Electrons at fillings 1/4, 4/11 and 5/7 of bilayer graphene's N = 2 Landau level, above a metal gate

Spin-polarized electrons on the infinite plane are confined to bilayer graphene's N = 2 Landau level, with ν particles per flux quantum. Lengths are in magnetic lengths ℓ, and energies in e²/ℓ. A metal plane at distance 6 gives each charge an opposite image. The pair potential is v(r) = 1/r − 1/√(r² + 144), with transform v̂(k) = 2π(1 − exp(−12k))/k. The level's form factor is F = 1 − (1/2)x + (1/16)x², with x = k². We bound ε, the least interaction energy per particle less the uniform mean field, in this projected model.

Bounds are rounded outwards: lower ones and their terms down, and upper ones (the trial states' energies) up. Gaps and percentages come from the printed numbers.

The guiding centres Rⱼ have a structure factor s = ⟨|Σⱼ exp(ik·Rⱼ)|²⟩/N ≥ 0, averaged over angles and without the mean density's peak. Write x = k² and [f] = ∫s f exp(−x/2) dx. A particle has on average aₘ = 2ν − 2(−1)ᵐ + [Lₘ] ≥ 0 partners of relative angular momentum m, with Laguerre's Lₘ(x). The statistics make aₘ = 0 for even m. Pairs of holes can't be negative in number either, so aₘ ≥ 8 − 4/ν for odd m. With U = (1 − (1/2)x + (1/16)x²)² v̂/(4π), ε = ε₀ + [U]/2, where ε₀ = −½∫U exp(−x/2) dx = −0.33369, rounded down. Since s ≥ 0, any W ≤ U has [W] ≤ [U]. A certificate is a W whose moment the constraints bound from below. Interval arithmetic proves each inequality for all x > 0.

Those are the pair constraints. For three-fermion operators O, ⟨O†O + OO†⟩ ≥ 0 gives matrix conditions on the same unknowns. T2 is for a pair with odd m and a hole with angular momentum j about it, up to some m + j. Its diagonal is aₘ/4 + [ψ] ≥ 1, where ψ = 2(i!/(i + l)!) xˡ Lᵢ⁽ˡ⁾(x)² exp(−x/2), i = min(m, j) and l = |m − j|. T1 is for three particles, up to some total angular momentum, and starts with 3a₁ + a₃ ≥ 16 − 16/(3ν).

ν = 1/4.
W = 0.164L₀ + 0.091L₁ + 0.055L₂ + 0.012L₃ + 0.017L₄ + 0.003L₅ = 0.342 − 0.32x + 0.223x²/2 − 0.11x³/6 + 0.032x⁴/24 − 0.003x⁵/120 ≤ U

x | 0.5 | 1 | 1.9 | 4 | 6.6 | 10 | 15.5
U | 0.4144 | 0.1582 | 0.0276 | 0 | 0.0347 | 0.8005 | 8.677
W | 0.2077 | 0.1165 | 0.0275 | −0.0116 | 0.0331 | 0.7920 | 8.492

So [W] = 0.26 − 0.684ν + 0.091a₁ + 0.012a₃ + 0.003a₅, and ε ≥ −0.33369 + 0.04450 = −0.28919.

ν = 4/11.
W = 0.0889L₀ + 0.0457L₁ + 0.0301L₂ + 0.0117L₄ + 0.0009L₅ = 0.1773 − 0.1572x + 0.1093x²/2 − 0.0558x³/6 + 0.0162x⁴/24 − 0.0009x⁵/120 ≤ U

x | 0.5 | 1 | 2.5 | 4 | 7.3 | 10 | 15 | 22.1
U | 0.4144 | 0.1582 | 0.0063 | 0 | 0.0857 | 0.8005 | 7.383 | 44.59
W | 0.1112 | 0.0661 | 0.0062 | −0.0072 | 0.0856 | 0.7703 | 7.205 | 44.49

So [W] = 0.1682 − 0.3546ν + 0.0457a₁ + 0.0009a₅, and ε ≥ −0.33369 + 0.01962 = −0.31407.

ν = 5/7.
W = 0.1203L₀ + 0.0643L₁ + 0.0386L₂ + 0.0031L₃ + 0.0127L₄ + 0.0012L₅ = 0.2402 − 0.2076x + 0.1361x²/2 − 0.0659x³/6 + 0.0187x⁴/24 − 0.0012x⁵/120 ≤ U

x | 0.5 | 1 | 2.2 | 4 | 7.8 | 10 | 15 | 20.1
U | 0.4144 | 0.1582 | 0.0138 | 0 | 0.1458 | 0.8005 | 7.383 | 29.27
W | 0.1521 | 0.0904 | 0.0136 | −0.0151 | 0.1443 | 0.7775 | 7.220 | 28.74

So [W] ≥ 0.02749 + 0.0643(a₁ − 12/5) + 0.0031(a₃ − 12/5) + 0.0012(a₅ − 12/5), and ε ≥ −0.33369 + 0.01374 = −0.31995.

Upper bounds come from Hartree–Fock states. Uniform occupation gives νε₀, and each density wave adds its direct energy less its exchange. Each crystal starts as named and is iterated towards self-consistency, which changes its pattern where marked. Three crystals that converged poorly are left out.

State | ν = 1/4 | ν = 4/11 | ν = 5/7
uniform occupation | −0.0834 | −0.1213 | −0.2383
stripes | −0.2255 (period 4.9) | −0.2526 (period 4.5) | −0.2944 (period 4.7)
triangular Wigner crystal | −0.2605 | −0.2751 | −0.3069 (of holes)
triangular crystal of 2-particle bubbles | −0.2038 | −0.2524 | −0.2894 (of holes)
triangular crystal of 3-particle bubbles | −0.1391 | −0.2177 | –
triangular crystal of 4-particle bubbles | – | – | −0.2967 (of holes, relaxed to another pattern)

Optimized lower bounds follow, first from the pair constraints up to a given m, and last with one group of them left out.

Constraints | ν = 1/4 | ν = 4/11 | ν = 5/7 | Time
s ≥ 0 alone | −0.3337 | −0.3337 | −0.3337 | –
m ≤ 1 | −0.3309 | −0.3334 | −0.3330 | 0.03 s
m ≤ 3 | −0.3072 | −0.3254 | −0.3258 | 0.07 s
m ≤ 5 | −0.2885 | −0.3140 | −0.3198 | 0.06 s
m ≤ 7 | −0.2885 | −0.3129 | −0.3192 | 0.06 s
m ≤ 11 | −0.2878 | −0.3126 | −0.3189 | 0.09 s
m ≤ 15 | −0.2872 | −0.3122 | −0.3187 | 0.1 s
m ≤ 19 | −0.2871 | −0.3122 | −0.3187 | 0.2 s
pairs and T1 to 15 | −0.2871 | −0.3120 | −0.3187 | 0.3 s
pairs and T2 to 4 | −0.2871 | −0.3122 | −0.3187 | 0.2 s
pairs and T2 to 10 | −0.2852 | −0.3094 | −0.3177 | 0.7 s
pairs and T1 to 15 and T2 to 16 | −0.2800 | −0.3061 | −0.3159 | 1.7 s
m ≤ 19 without the statistics' zeros | −0.2879 | −0.3133 | −0.3195 | –
m ≤ 19 without aₘ ≥ 0 | −0.3303 | −0.3308 | −0.3187 | –
m ≤ 19 without hole pairs | – | – | −0.3324 | –

With gaps relative to the best trial state's gain over uniform occupation:
At ν = 1/4, −0.2800 ≤ ε ≤ −0.2605 (11%); T1 and T2 close 27% of the gap that pairs leave.
At ν = 4/11, −0.3061 ≤ ε ≤ −0.2751 (20%); T1 and T2 close 16% of the gap that pairs leave.
At ν = 5/7, −0.3159 ≤ ε ≤ −0.3069 (13%); T1 and T2 close 24% of the gap that pairs leave.

The first amplitudes at the relaxations' optima are uncertified, and 0 means under 0.0005.

m | 1 | 3 | 5 | 7
pseudopotential Vₘ | 0.391 | 0.225 | 0.158 | 0.119
ν = 1/4: aₘ with pair constraints | 0 | 0 | 0.60 | 5.27
with T1 and T2 | 0 | 0.16 | 1.89 | 0.78
in the best trial state | 0.06 | 0.54 | 1.42 | 1.78
ν = 4/11: aₘ with pair constraints | 0 | 2.05 | 0.92 | 4.73
with T1 and T2 | 0 | 2.23 | 1.88 | 1.21
in the best trial state | 0.41 | 1.70 | 2.13 | 1.38
ν = 5/7: aₘ with pair constraints | 2.40 | 2.40 | 3.49 | 3.83
with T1 and T2 | 2.40 | 2.71 | 3.15 | 2.73
in the best trial state | 2.45 | 2.76 | 3.12 | 3.10